Casimir bounds for a Heisenberg magnet on the infinite square–octagon lattice

Site i has spin sᵢ and spin vector Sᵢ (ħ = 1), for which its name also stands. Letters name the sites of a cell, subscripts give the cell's coordinates, and H is the sum of h over all translations. Enclose the ground-state energy per cell, e₀, for
  (a) h = 2a₀₀·b₀₀ + 2b₀₀·c₀₀ + 2c₀₀·d₀₀ + 2a₀₀·d₀₀ + a₁₀·c₀₀ + b₀₁·d₀₀, with all spins 1/2
  (b) h = 3a₀₀·b₀₀ + 3b₀₀·c₀₀ + 3c₀₀·d₀₀ + 3a₀₀·d₀₀ + a₁₀·c₀₀ + b₀₁·d₀₀, with all spins 3/2

(a) Giving each term its own lowest eigenvalue, e₀ ≥ −15/2. Larger blocks can do better, and the addition of angular momenta solves some of them. Translates of a term count as the same term.

If the spins of two groups of sites add up to p ≥ q, the scalar product of their spin vectors is at least −q(p + 1). Allowing stars (a site with some of its neighbours), write h as the sum of the left sides in
  (1/2)a₁₀·(c₀₀ + b₁₀ + d₁₀) ≥ −(1/2)·(1/2)·(5/2) = −5/8
  (1/2)b₀₀·(a₀₀ + c₀₀) ≥ −(1/2)·(1/2)·2 = −1/2
  b₀₁·(d₀₀ + a₀₁ + c₀₁) ≥ −(1/2)·(5/2) = −5/4
  (1/2)c₀₀·(b₀₀ + d₀₀ + a₁₀) ≥ −5/8
  (3/2)d₀₀·(a₀₀ + c₀₀) ≥ −(3/2)·(1/2)·2 = −3/2
The shared terms add up: 1/2 + 1/2 = 1 for a₁₀·c₀₀; 1/2 + 1/2 + 1 = 2 for a₀₀·b₀₀; 1/2 + 3/2 = 2 for a₀₀·d₀₀, c₀₀·d₀₀; 1/2 + 1 + 1/2 = 2 for b₀₀·c₀₀. So e₀ ≥ −9/2 = −4.5. Allowing bipartite blocks (two groups with every bond between them) gains nothing.

For an upper bound, take the state, repeated in every cell, with
  a₀₀ + c₀₀ (spin 1) and b₀₀ + d₀₀ (spin 1) coupled to spin 0, with scalar product −2
In a group of sites at its largest spin p, Sᵢ acts as sᵢ/p times the group's spin, and an inner bond gives sᵢsⱼ. A bond between separate factors of the state gives ⟨Sᵢᶻ⟩⟨Sⱼᶻ⟩. This gives ⟨h⟩ = 2·(−1/2) + 2·(−1/2) + 2·(−1/2) + 2·(−1/2) = −4.

Hence −4.5 ≤ e₀ ≤ −4, a gap of 13% of the trial energy's depth below the spectrum's mean (at 0).

(b) Term by term, e₀ ≥ −105/2.

Allowing stars, write h as the sum of the left sides in
  (1/2)a₁₀·(c₀₀ + b₁₀ + d₁₀) ≥ −(1/2)·(3/2)·(11/2) = −33/8
  (5/2)b₀₀·(a₀₀ + c₀₀) ≥ −(5/2)·(3/2)·4 = −15
  (1/2)c₀₀·(b₀₀ + d₀₀ + a₁₀) ≥ −33/8
  (3/2)d₀₀·(a₀₀ + c₀₀) ≥ −(3/2)·(3/2)·4 = −9
  d₀₀·(a₀₀ + c₀₀ + b₀₁) ≥ −(3/2)·(11/2) = −33/4
Here 1/2 + 1/2 = 1 for a₁₀·c₀₀; 1/2 + 5/2 = 3 for a₀₀·b₀₀; 1/2 + 3/2 + 1 = 3 for a₀₀·d₀₀, c₀₀·d₀₀; 5/2 + 1/2 = 3 for b₀₀·c₀₀. So e₀ ≥ −81/2 = −40.5. Allowing bipartite blocks gains nothing.

For an upper bound, take the state, repeated in every cell, with
  a₀₀ + c₀₀ (spin 3) and b₀₀ + d₀₀ (spin 3) coupled to spin 0, with scalar product −12
This gives ⟨h⟩ = 3·(−3) + 3·(−3) + 3·(−3) + 3·(−3) = −36.

Hence −40.5 ≤ e₀ ≤ −36, a gap of 13% of the trial energy's depth below the spectrum's mean (at 0).